A Bose mixture of 3 + 8 particles with masses 1 and 5

In the 3D continuum (ħ = 1), 3 bosons A of mass 1 and 8 bosons B of mass 5 attract through −g/r, with g = 3 for AA, 2 for BB and 1 for AB. Bound the lowest energy E at zero total momentum.

Final and intermediate bounds are rounded outwards (lower ones down, upper ones up). Gaps come from the printed bounds.

1. Sharing the kinetic energy. Give like pairs k = (pᵢ − pⱼ)/2, and unlike ones, with i in A, k = xpᵢ − ypⱼ, where x + y = 1. Each k is conjugate to its pair's separation, so if the kinetic energy is Σ ak², H is a sum of hydrogen atoms, each at least −g²/(4a). Let S and S′ be each species' sum of p², and ±Q its total momentum. Then Σ k² is (3S − Q²)/4 over AA, (8S′ − Q²)/4 over BB, and 8x²S + 3y²S′ + 2xyQ² over AB. Matching the kinetic energy fixes the three a. The best x below comes from a scan.
x = 5/6: (2/43)(3S − Q²)/4 + (2/43)(8S′ − Q²)/4 + (18/215)(50S/9 + S′/12 + 5Q²/18) = S/2 + S′/10,
so E ≥ −(3·3²/(2/43) + 28·2²/(2/43) + 24·1²/(18/215))/4 = −19651/24 ≥ −818.8.
x = 0.8: (414/6125)(3S − Q²)/4 + (274/6125)(8S′ − Q²)/4 + (43/490)(5.12S + 0.12S′ + 0.32Q²) = S/2 + S′/10,
so E ≥ −(3·3²/(414/6125) + 28·2²/(274/6125) + 24·1²/(43/490))/4 ≥ −794.2.

2. Local energy. For ψ > 0, E is at least the least Hψ/ψ (Barta). Take a product of e^(−cr) over pairs, with c = μg and μ the reduced mass. Every 1/r cancels, each pair leaves −c²/(2μ), and each angle leaves −w cos θ, with w the product of the corner's two c over its mass. Maximize each triangle's three angles together. With unit vectors eᵢ along the opposite sides, taken round the triangle, Σ wᵢ cos θᵢ = w₁w₂w₃(Σ 1/wᵢ² − |Σ eᵢ/wᵢ|²)/2. Drop the square, unless one 1/w outweighs the other two: then the maximum is on a line, the two larger w less the smallest. Here c = 3/2 for AA, 5 for BB and 5/6 for AB, and the pairs leave −3·(9/4) − 28·5 − 24·(5/12) = −627/4.
One triangle AAA: w = 9/4, 9/4, 9/4 give at most 3·(9/4)/2 = 3.375
24 triangles AAB: w = 5/4, 5/4, 5/36 give at most 5/4 + 5/4 − 5/36 ≤ 2.362
84 triangles ABB: w = 25/36, 5/6, 5/6 give at most ((5/6)·(5/6)/(25/36) + (5/6)·(25/36)/(5/6) + (5/6)·(25/36)/(5/6))/2 ≤ 1.195
56 triangles BBB: w = 5, 5, 5 give at most 3·5/2 = 7.5
So E ≥ −627/4 − 3.375 − 24·2.362 − 84·1.195 − 56·7.5 ≥ −737.2.

3. Product states. Any state bounds E from above, by −V²/(4T) after the best dilation, where V is its attraction and T its kinetic energy less the centre of mass's. N particles of mass m add N(1/m − 1/43)⟨p²⟩/2 to T. Clouds from e^(−ar) and e^(−br) have ⟨1/r₁₂⟩ = ab(a² + 3ab + b²)/(a + b)³, which is 5a/8 at a = b. For e^(−ar²/2) and e^(−br²/2) it's 2√(ab/(π(a + b))). T is 63/43 of an A's ⟨p²⟩ plus 152/215 of a B's.
With A in e^(−r) and B in e^(−3r), T = 63/43 + (152/215)·9 = 1683/215 and V = 9·5·1/8 + 56·5·3/8 + 24·3·(1² + 3·3 + 3²)/4³ = 132. So E ≤ −132²/(4·(1683/215)) = −9460/17 ≤ −556.4.
With A in e^(−r²/2) and B in e^(−5r²), T = 1.5·(63/43 + (152/215)·10) = 1101/86 and V = (2/√π)(9·√(1/2) + 56·√5 + 24·√(10/11)) ≥ 174.29. So E ≤ −174.29²/(4·(1101/86)) ≤ −593.1.

Result: −737.2 ≤ E ≤ −593.1. Relative to the trial state's total binding, 593.1, the gaps are 38.1% (shared kinetic energy at x = 5/6), 33.9% (shared kinetic energy at x = 0.8) and 24.3% (local energy). Alone, each species' energy is at least −N²(N − 1)mg²/16 (Hall–Post), or −81/8 − 560 in all, so mixing gains at least 22.9.

Second case. 3 bosons A of mass 1 and 8 bosons B of mass 5 attract through −g/r, with g = 4 for AA, 1 for BB and 2 for AB.

1. Sharing the kinetic energy.
x = 5/6: (2/43)(3S − Q²)/4 + (2/43)(8S′ − Q²)/4 + (18/215)(50S/9 + S′/12 + 5Q²/18) = S/2 + S′/10,
so E ≥ −(3·4²/(2/43) + 28·1²/(2/43) + 24·2²/(18/215))/4 = −4171/6 ≥ −695.2.
x = 2/3: (286/1805)(3S − Q²)/4 + (58/1805)(8S′ − Q²)/4 + (387/3610)(32S/9 + S′/3 + 4Q²/9) = S/2 + S′/10,
so E ≥ −(3·4²/(286/1805) + 28·1²/(58/1805) + 24·2²/(387/3610))/4 ≥ −517.5.

2. Local energy. Here c = 2 for AA, 5/2 for BB and 5/3 for AB, and the pairs leave −3·4 − 28·(5/4) − 24·(5/3) = −87.
One triangle AAA: w = 4, 4, 4 give at most 3·4/2 = 6
24 triangles AAB: w = 10/3, 10/3, 5/9 give at most 10/3 + 10/3 − 5/9 ≤ 6.112
84 triangles ABB: w = 25/9, 5/6, 5/6 give at most ((25/9)·(5/6)/(5/6) + (25/9)·(5/6)/(5/6) + (5/6)·(5/6)/(25/9))/2 ≤ 2.903
56 triangles BBB: w = 5/4, 5/4, 5/4 give at most 3·(5/4)/2 = 1.875
So E ≥ −87 − 6 − 24·6.112 − 84·2.903 − 56·1.875 ≥ −588.6.

3. Product states. T is 63/43 of an A's ⟨p²⟩ plus 152/215 of a B's.
With A in e^(−3r) and B in e^(−5r), T = (63/43)·9 + (152/215)·25 = 1327/43 and V = 12·5·3/8 + 28·5·5/8 + 48·3·5·(3² + 3·3·5 + 5²)/8³ ≥ 221.09. So E ≤ −221.09²/(4·(1327/43)) ≤ −395.9.
With A in e^(−3r²/2) and B in e^(−7r²/2), T = 1.5·((63/43)·3 + (152/215)·7) = 6027/430 and V = (2/√π)(12·√(3/2) + 28·√(7/2) + 48·√2.1) ≥ 154.18. So E ≤ −154.18²/(4·(6027/430)) ≤ −423.9.

Result: −517.5 ≤ E ≤ −423.9. Relative to the trial state's total binding, 423.9, the gaps are 64.0% (shared kinetic energy at x = 5/6), 22.1% (shared kinetic energy at x = 2/3) and 38.9% (local energy). Alone, each species' energy is at least −N²(N − 1)mg²/16 (Hall–Post), or −18 − 140 in all, so mixing gains at least 265.9.

Third case. 3 bosons A of mass 1 and 8 bosons B of mass 5 attract through −g/r, with g = 1 for AA, 3 for BB and 1 for AB.

1. Sharing the kinetic energy.
x = 5/6: (2/43)(3S − Q²)/4 + (2/43)(8S′ − Q²)/4 + (18/215)(50S/9 + S′/12 + 5Q²/18) = S/2 + S′/10,
so E ≥ −(3·1²/(2/43) + 28·3²/(2/43) + 24·1²/(18/215))/4 = −34615/24 ≥ −1443.
x = 7/8: (366/17405)(3S − Q²)/4 + (838/17405)(8S′ − Q²)/4 + (1376/17405)(49S/8 + 3S′/64 + 7Q²/32) = S/2 + S′/10,
so E ≥ −(3·1²/(366/17405) + 28·3²/(838/17405) + 24·1²/(1376/17405))/4 ≥ −1421.

2. Local energy. Here c = 1/2 for AA, 15/2 for BB and 5/6 for AB, and the pairs leave −3·(1/4) − 28·(45/4) − 24·(5/12) = −1303/4.
One triangle AAA: w = 1/4, 1/4, 1/4 give at most 3·(1/4)/2 = 0.375
24 triangles AAB: w = 5/12, 5/12, 5/36 give at most 5/12 + 5/12 − 5/36 ≤ 0.6945
84 triangles ABB: w = 25/36, 5/4, 5/4 give at most ((5/4)·(5/4)/(25/36) + (5/4)·(25/36)/(5/4) + (5/4)·(25/36)/(5/4))/2 ≤ 1.820
56 triangles BBB: w = 45/4, 45/4, 45/4 give at most 3·(45/4)/2 ≤ 16.88
So E ≥ −1303/4 − 0.375 − 24·0.6945 − 84·1.820 − 56·16.88 ≥ −1441.

3. Product states. T is 63/43 of an A's ⟨p²⟩ plus 152/215 of a B's.
With A in e^(−r) and B in e^(−5r), T = 63/43 + (152/215)·25 = 823/43 and V = 3·5·1/8 + 84·5·5/8 + 24·5·(1² + 3·5 + 5²)/6³ ≥ 287.15. So E ≤ −287.15²/(4·(823/43)) ≤ −1077.
With A in e^(−r²/2) and B in e^(−25r²/2), T = 1.5·(63/43 + (152/215)·25) = 2469/86 and V = (2/√π)(3·√(1/2) + 84·√(25/2) + 24·√(25/26)) ≥ 364.06. So E ≤ −364.06²/(4·(2469/86)) ≤ −1154.

Result: −1421 ≤ E ≤ −1154. Relative to the trial state's total binding, 1154, the gaps are 25.0% (shared kinetic energy at x = 5/6), 23.1% (shared kinetic energy at x = 7/8) and 24.9% (local energy).